Where Temple's bound loses for ¹A₁, ³A₁ and ³B₂ in BeHe₂⁶⁺ (isosceles triangle with apex angle 30°, R = 1 bohr)

Two electrons move in the continuum around fixed nuclei: He(1) and He(2) are each a distance R from Be, at an angle of 30°, where R = 1. In atomic units Ĥ = h₁ + h₂ + 1/r₁₂, with h = −∇²/2 − 2/r_He(1) − 4/r_Be − 2/r_He(2). Energies omit the nuclear repulsion, 4/0.5176 + 2·8/1 ≈ 23.73. The point group is C2v, with He(1) at (0, 0.26, −0.48), Be at (0, 0, 0.48) and He(2) at (0, −0.26, −0.48). In each of the sectors ¹A₁ (totally symmetric), ³A₁ and ³B₂ (transforming like y), the levels are E₀ ≤ E₁ ≤ …, with each multiplet counted once. How is a trial function's residual spread over kinetic energy, and what does weighting it gain?

Bounds are rounded outwards (lower ones and ρ down, upper ones up), and gaps and percentages come from the printed numbers. Gaps, w and w·m are rounded up, and shares of ‖r‖² down.

Certified lower bounds on the levels of h include −12.250 (1a₁), −9.233 (2a₁), −5.973 (1b₂), −4.522 (3a₁), −4.193 (4a₁) and −3.881 (2b₂). Their sums bound the levels of Ĥ, as the repulsion is positive. Bazley's projection, 1/r₁₂ ≥ (Q r₁₂ Q)⁻¹ with Q spanned by the pairs of 36 orbitals, restores part of it:

sector | some low configurations without repulsion | Bazley's E₀ ≥ | Bazley's E₁ ≥
¹A₁ | (1a₁)² −24.500, 1a₁ 2a₁ −21.483, (2a₁)² −18.466 | −22.589 | −19.972
³A₁ | 1a₁ 2a₁ −21.483, 1a₁ 3a₁ −16.772, 1a₁ 4a₁ −16.443 | −20.470 | −15.954
³B₂ | 1a₁ 1b₂ −18.223, 1a₁ 2b₂ −16.131, 2a₁ 1b₂ −15.206 | −17.244 | −15.290

For a normalized ψ of K symmetrized correlated Gaussians, λ = ⟨Ĥ⟩ is an upper bound and r = (Ĥ − λ)ψ is the residual. If λ < ρ ≤ E₁, then (Ĥ − E₀)(Ĥ − ρ) ≥ 0, which gives Temple's E₀ ≥ λ − ‖r‖²/(ρ − λ). Even with half its kinetic energy, h is certified to stay above −22. So with T the electrons' kinetic energy and any s > 0, Ĥ + c ≥ (T + s)/2 for c = 44 + s/2. Dividing the product by Ĥ + c discounts the residual's short wavelengths, and gives the weighted bound E₀ ≥ λ − μ(ρ + c)/(ρ − λ) for a certified μ ≥ 2⟨r|(T + s)⁻¹|r⟩. Both norms are rounded up far enough to cover the rounding of λ.

Both norms come from m(t) = ⟨r|exp(−tT)|r⟩, in which kinetic energies above about 1/t are damped: ‖r‖² = m(0), and μ must be at least 2∫exp(−st)m(t)dt over t > 0. That integrand is convex, so trapezoids overestimate it, and any μ ≥ Σ w·m will do. The weight w is exp(−st) times the lengths of the intervals beside t, with 2/s for the unbounded one. Each sector's first table has m for several bases, and that sum for the largest, all rounded up. Its second compares some smaller bases' gaps with their error, estimated by the height δ of their λ above the best one.

¹A₁ has ρ = −19.972, s = 10 and c = 49:

t | m, K = 16 | m, K = 64 | m, K = 256 | w | w·m
0 | 30.5 | 4.91 | 0.924 | 2.00×10⁻⁷ | 1.85×10⁻⁷
2×10⁻⁷ | not computed | not computed | 0.0937 | 1.00×10⁻⁶ | 9.37×10⁻⁸
1×10⁻⁶ | not computed | not computed | 0.0216 | 4.80×10⁻⁶ | 1.04×10⁻⁷
5×10⁻⁶ | not computed | 0.747 | 0.00679 | 1.90×10⁻⁵ | 1.30×10⁻⁷
2×10⁻⁵ | not computed | 0.302 | 0.00262 | 9.50×10⁻⁵ | 2.49×10⁻⁷
0.0001 | 7.86 | 0.0928 | 0.000901 | 0.000480 | 4.33×10⁻⁷
0.0005 | 2.98 | 0.0263 | 0.000317 | 0.00190 | 6.03×10⁻⁷
0.002 | 0.987 | 0.00926 | 0.000111 | 0.00932 | 1.04×10⁻⁶
0.01 | 0.184 | 0.00244 | 2.22×10⁻⁵ | 0.0435 | 9.66×10⁻⁷
0.05 | 0.0244 | 0.000301 | 2.36×10⁻⁶ | 0.116 | 2.74×10⁻⁷
0.2 | 0.00277 | 3.07×10⁻⁵ | 2.18×10⁻⁷ | 0.0474 | 1.04×10⁻⁸

The sum is at most 4.09×10⁻⁶. With μ = 4.09×10⁻⁶ and λ = −22.4465882 the gap is 4.09×10⁻⁶·29.028/2.4745882 ≤ 0.0000480, against Temple's 0.924/2.4745882 ≤ 0.374. So E₀ ∈ [−22.4466362, −22.4465882].

K | λ | δ | ‖r‖² | μ | Temple gap/δ | weighted gap/δ
4 | −22.160 | 0.287 | 83.3 | 0.502 | 133 | 23
8 | −22.384 | 0.0626 | 49.6 | 0.126 | 328 | 24
16 | −22.433 | 0.0136 | 30.5 | 0.0327 | 911 | 28
32 | −22.4448 | 0.00179 | 13.5 | 0.00424 | 3050 | 28
64 | −22.44643 | 0.000158 | 4.91 | 0.000392 | 12559 | 29

³A₁ has ρ = −15.954, s = 10 and c = 49:

t | m, K = 16 | m, K = 64 | m, K = 256 | w | w·m
0 | 21.4 | 3.90 | 0.747 | 2.00×10⁻⁷ | 1.50×10⁻⁷
2×10⁻⁷ | not computed | not computed | 0.0702 | 1.00×10⁻⁶ | 7.02×10⁻⁸
1×10⁻⁶ | not computed | not computed | 0.0173 | 4.80×10⁻⁶ | 8.31×10⁻⁸
5×10⁻⁶ | not computed | 0.550 | 0.00475 | 1.90×10⁻⁵ | 9.03×10⁻⁸
2×10⁻⁵ | not computed | 0.231 | 0.00177 | 9.50×10⁻⁵ | 1.69×10⁻⁷
0.0001 | 3.81 | 0.0727 | 0.000664 | 0.000480 | 3.19×10⁻⁷
0.0005 | 1.22 | 0.0204 | 0.000262 | 0.00190 | 4.98×10⁻⁷
0.002 | 0.471 | 0.00644 | 0.000106 | 0.00932 | 9.88×10⁻⁷
0.01 | 0.127 | 0.00149 | 2.27×10⁻⁵ | 0.0435 | 9.88×10⁻⁷
0.05 | 0.0202 | 0.000180 | 2.54×10⁻⁶ | 0.116 | 2.95×10⁻⁷
0.2 | 0.00207 | 1.40×10⁻⁵ | 2.63×10⁻⁷ | 0.0474 | 1.25×10⁻⁸

The sum is at most 3.67×10⁻⁶. With μ = 3.67×10⁻⁶ and λ = −20.4501780 the gap is 3.67×10⁻⁶·33.046/4.4961780 ≤ 0.0000270, against Temple's 0.747/4.4961780 ≤ 0.167. So E₀ ∈ [−20.4502050, −20.4501780].

K | λ | δ | ‖r‖² | μ | Temple gap/δ | weighted gap/δ
2 | −19.892 | 0.558 | 93.0 | 0.951 | 42 | 14
4 | −20.302 | 0.148 | 64.1 | 0.272 | 100 | 14
8 | −20.406 | 0.0442 | 40.5 | 0.0802 | 206 | 13
32 | −20.4491 | 0.00108 | 9.38 | 0.00256 | 1932 | 17
64 | −20.45007 | 0.000108 | 3.90 | 0.000272 | 8032 | 19

³B₂ has ρ = −15.29, s = 10 and c = 49:

t | m, K = 16 | m, K = 64 | m, K = 256 | w | w·m
0 | 22.1 | 5.17 | 0.996 | 1.00×10⁻⁶ | 9.96×10⁻⁷
1×10⁻⁶ | not computed | not computed | 0.0773 | 5.00×10⁻⁶ | 3.87×10⁻⁷
5×10⁻⁶ | not computed | not computed | 0.0256 | 1.90×10⁻⁵ | 4.87×10⁻⁷
2×10⁻⁵ | not computed | 0.693 | 0.0102 | 9.50×10⁻⁵ | 9.69×10⁻⁷
0.0001 | 6.14 | 0.252 | 0.00359 | 0.000480 | 1.73×10⁻⁶
0.0005 | 2.04 | 0.0660 | 0.00143 | 0.00190 | 2.72×10⁻⁶
0.002 | 0.885 | 0.0221 | 0.000603 | 0.00932 | 5.62×10⁻⁶
0.01 | 0.273 | 0.00534 | 0.000163 | 0.0435 | 7.10×10⁻⁶
0.05 | 0.0454 | 0.000695 | 2.12×10⁻⁵ | 0.116 | 2.46×10⁻⁶
0.2 | 0.00523 | 6.98×10⁻⁵ | 1.95×10⁻⁶ | 0.0474 | 9.25×10⁻⁸

The sum is at most 2.26×10⁻⁵. With μ = 2.26×10⁻⁵ and λ = −17.219352 the gap is 2.26×10⁻⁵·33.71/1.929352 ≤ 0.000395, against Temple's 0.996/1.929352 ≤ 0.517. So E₀ ∈ [−17.219747, −17.219352].

K | λ | δ | ‖r‖² | μ | Temple gap/δ | weighted gap/δ
2 | −16.586 | 0.633 | 71.7 | 0.777 | 87 | 32
4 | −16.971 | 0.248 | 52.1 | 0.325 | 125 | 26
8 | −17.145 | 0.0744 | 43.5 | 0.146 | 315 | 36
16 | −17.201 | 0.0184 | 22.1 | 0.0347 | 629 | 33
32 | −17.2168 | 0.00255 | 9.95 | 0.00556 | 2025 | 38

At most 2.72 m(t) of ‖r‖² can lie at kinetic energies T < 1/t, so the rest lies higher. That share is shown for the largest basis, using a lower bound on its ‖r‖². The table also gives the factors by which the error and the two norms fall as K grows, and the enclosure's width relative to the ionization energy (the ion's ground energy, from a separate trial function, less this level's upper bound: −12.248 + 22.446 = 10.198 for ¹A₁, −12.248 + 20.450 = 8.202 for ³A₁, −12.248 + 17.219 = 4.971 for ³B₂).

sector | share of ‖r‖² | K | δ falls by | μ by | ‖r‖² by | width | seconds for the largest basis
¹A₁ | 1 − 2.72·0.0937/0.922 ≥ 72% at T > 5000000 | 16 → 64 | 86 | 83 | 6.2 | 0.00047% | 86
³A₁ | 1 − 2.72·0.0702/0.746 ≥ 74% at T > 5000000 | 8 → 64 | 409 | 295 | 10 | 0.00033% | 82
³B₂ | 1 − 2.72·0.0773/0.994 ≥ 78% at T > 1000000 | 8 → 32 | 29 | 26 | 4.4 | 0.0079% | 78